Choosing moments to bound the energy of 4-aminobenzaldehyde in the Hubbard model

The molecule is C₇H₇NO, with the SMILES Nc1ccc(C=O)cc1. Its nine heavy atoms, numbered in that order, have one π orbital each, and the nine bonds are 1–2–…–7, 8–9, 2–9 and 5–8. The Hamiltonian is H = −t Σ hᵢⱼ + Σ εᵢnᵢ + U Σ nᵢ↑nᵢ↓, where hᵢⱼ = Σσ (c†ᵢσ cⱼσ + h.c.) hops along a bond. Here t = 1 and U = 6, so energies are in units of t. The site energy εᵢ is −4.5 on nitrogen 1, −1 on oxygen 7, and 0 elsewhere.

E₀ is the lowest energy of this finite lattice model with 10 π electrons. Which of 11 families of constraints raise a lower bound on it most cheaply?

Bounds are rounded outwards (lower ones down, upper ones up), and in the table of candidates, shares between 1.5% and 2% are rounded down. Unless stated otherwise, gaps and percentages come from the printed numbers.

The Hückel levels are −4.733, −2.160, −1.622, −1, −0.930, 0.414, 1, 1.392 and 2.139, so 10 free electrons close a shell below a gap of 1.344, at a total of −20.89. With the interaction, the best determinant found, which breaks spin symmetry with |n↑ − n↓| up to 0.94, gives E₀ ≤ −6.8095, and a Lanczos vector of spin 0 over 15,876 determinants gives E₀ ≤ −7.7115. Their difference, 0.9020, serves as the correlation energy.

A ground state makes the matrix ⟨A†B⟩ positive semidefinite for A, B in any list of operators, and has ⟨A†(Σnᵢ − 10)⟩ = 0, so the least ⟨H⟩ under these conditions is a lower bound. The first list has 1, cᵢσ, nᵢ, nᵢ↑nᵢ↓, cᵢ↑cᵢ↓, the spins Sᵢ and their adjoints. Averaging over spin rotations and the symmetry (3↔9, 4↔8) leaves 180 unknown moments, and the bound is −14.6297. No state has the optimal moments found. They make atom 6 empty, single and double with probabilities p₀ = 0.000, p₁ = 1.000 and p₂ = 0.000, for which Cauchy–Schwarz limits √(⟨h₅₆⟩² + ⟨h₆₇⟩²) to √(8p₁)(√p₀ + √p₂) = 0.00, yet they have √(0.822² + 1.815²) = 1.99.

At atom 2 the equations of motion are
  [c₂↑, H] = −c₁↑ − c₃↑ − c₉↑ + 6n₂↓c₂↑,
  [n₂↓c₂↑, H] = 6n₂↓c₂↑ − (n₂↓c₁↑ − S⁻₂c₁↓ + c†₁↓c₂↑c₂↓) − (n₂↓c₃↑ − S⁻₂c₃↓ + c†₃↓c₂↑c₂↓) − (n₂↓c₉↑ − S⁻₂c₉↓ + c†₉↓c₂↑c₂↓).
They suggest some of these 11 candidates, each taken together with adjoints, spin-rotated images and i ↔ j:
- Hubbard operators: nᵢ↓cᵢ↑ on the 9 atoms
- bond hops: c†ᵢσ cⱼσ′ on the 9 bonds
- bond pairs: cᵢσ cⱼσ′ on the 9 bonds
- spin-dressed electrons: Sᶻᵢcⱼ↑ + S⁻ᵢcⱼ↓ on the 9 bonds
- charge-dressed electrons: nᵢcⱼ↑ on the 9 bonds
- pair-dressed holes: c†ⱼ↓cᵢ↑cᵢ↓ on the 9 bonds
- electron triples: cᵢ↑cᵢ↓cⱼ↑ on the 9 bonds
- spin-dressed Hubbard operators: Sᶻᵢ(nⱼ↓ − ½)cⱼ↑ + S⁻ᵢ(nⱼ↑ − ½)cⱼ↓ on the 9 bonds
- distant spin dressings: Sᶻᵢcₖ↑ + S⁻ᵢcₖ↓ on the 11 pairs i, k two bonds apart
- distant charge dressings: nᵢcₖ↑ on the 11 pairs i, k two bonds apart
- three-site operators: the spin-½ parts of c†cc, one factor per atom, on the 11 connected triples

Each round tries every candidate left. The table gives the share of the remaining gap that it closes, and in brackets the moments that it adds. Of those that close at least 2% and a third of the round's largest share, the best per added moment is kept. A row ends when its family is kept, and too large means over 3500 moments. We stop after six rounds. Figures for sets whose bounds aren't printed use unrounded values.

candidate | round 1 | round 2 | round 3 | round 4 | round 5 | round 6
Hubbard operators | 88% (70)
bond hops | 85% (197) | 4% (185) | 15% (166) | 2% (142) | 3% (142)
bond pairs | 61% (90) | 0% (78) | 0% (71) | 0% (71) | 0% (71) | 1% (64)
spin-dressed electrons | 0% (166) | 54% (220)
charge-dressed electrons | 72% (166) | 24% (220) | 6% (333) | 7% (449) | 6% (569) | 8% (550)
pair-dressed holes | 59% (155) | 6% (215) | 3% (328) | 4% (440) | 3% (560) | 7% (546)
electron triples | 0% (112) | 0% (100) | 0.4% (93) | 1% (93) | 0% (93) | 1.6% (86)
spin-dressed Hubbard operators | 0% (190) | 42% (220) | 29% (304) | 51% (448)
distant spin dressings | 0% (206) | 18% (255) | 47% (399)
distant charge dressings | 1% (202) | 1.9% (251) | 3% (415) | 4% (532) | 6% (664) | 6% (640)
three-site operators | 0% (978) | 15% (1201) | 42% (1624) | 18% (2028) | too large | too large

round | added | moments | largest block | seconds for the kept set | E₀ ≥ | gap/correlation energy
1 | Hubbard operators | 250 | 14 | 0.1 | −8.5253 | 90%
2 | spin-dressed electrons | 470 | 26 | 0.4 | −8.0819 | 41%
3 | distant spin dressings | 869 | 38 | 1.5 | −7.9073 | 22%
4 | spin-dressed Hubbard operators | 1317 | 50 | 3.0 | −7.8075 | 11%
5 | bond hops | 1459 | 50 | 3.9 | −7.8047 | 10%
6 | charge-dressed electrons | 2009 | 62 | 9.2 | −7.7973 | 9.5%

The spin-dressed electrons work together with the Hubbard operators: they raise the bound by under 0.001 in round 1, but by 0.4434 in round 2. Once the Hubbard operators are in, the gain from bond hops falls from 5.897 to 0.034. Leaving one family out of the final set multiplies its gap by 3.7 (Hubbard operators), 1.90 (spin-dressed electrons), 2.3 (distant spin dressings), 2.1 (spin-dressed Hubbard operators), 1.05 (bond hops) and 1.09 (charge-dressed electrons).

Here are some uncertified moments of the optima found, beside the symmetry-averaged trial state's. Spin correlations are left out where the energy needn't fix them yet.

moment | round 1 | round 2 | round 6 | trial state
⟨n₁⟩ | 1.919 | 1.940 | 1.943 | 1.947
⟨n₂⟩ | 1.014 | 1.020 | 1.022 | 1.022
⟨n₃⟩ | 1.007 | 1.009 | 1.011 | 1.011
⟨n₄⟩ | 1.004 | 1.003 | 1.002 | 1.002
⟨n₅⟩ | 1.013 | 1.003 | 1.002 | 1.000
⟨n₆⟩ | 0.995 | 0.983 | 0.978 | 0.976
⟨n₇⟩ | 1.036 | 1.030 | 1.030 | 1.029
⟨n₁↑n₁↓⟩ | 0.919 | 0.940 | 0.943 | 0.947
⟨n₂↑n₂↓⟩ | 0.075 | 0.090 | 0.092 | 0.091
⟨n₃↑n₃↓⟩ | 0.065 | 0.069 | 0.072 | 0.072
⟨n₄↑n₄↓⟩ | 0.062 | 0.064 | 0.066 | 0.065
⟨n₅↑n₅↓⟩ | 0.088 | 0.080 | 0.081 | 0.078
⟨n₆↑n₆↓⟩ | 0.065 | 0.054 | 0.051 | 0.049
⟨n₇↑n₇↓⟩ | 0.062 | 0.058 | 0.059 | 0.059
⟨h₁₂⟩ | 0.555 | 0.465 | 0.451 | 0.442
⟨h₂₃⟩ | 0.862 | 0.854 | 0.825 | 0.817
⟨h₃₄⟩ | 0.921 | 0.882 | 0.861 | 0.838
⟨h₄₅⟩ | 0.832 | 0.808 | 0.799 | 0.789
⟨h₅₆⟩ | 0.796 | 0.668 | 0.567 | 0.518
⟨h₆₇⟩ | 1.047 | 1.027 | 1.050 | 1.070
⟨S₁·S₂⟩ | – | −0.015 | −0.013 | −0.012
⟨S₂·S₃⟩ | – | −0.415 | −0.369 | −0.360
⟨S₃·S₄⟩ | – | −0.460 | −0.417 | −0.393
⟨S₄·S₅⟩ | – | −0.406 | −0.355 | −0.348
⟨S₅·S₆⟩ | – | −0.306 | −0.194 | −0.161
⟨S₆·S₇⟩ | – | −0.587 | −0.594 | −0.614

With the multipliers checked in interval arithmetic, the families kept give −7.7973 ≤ E₀ ≤ −7.7115.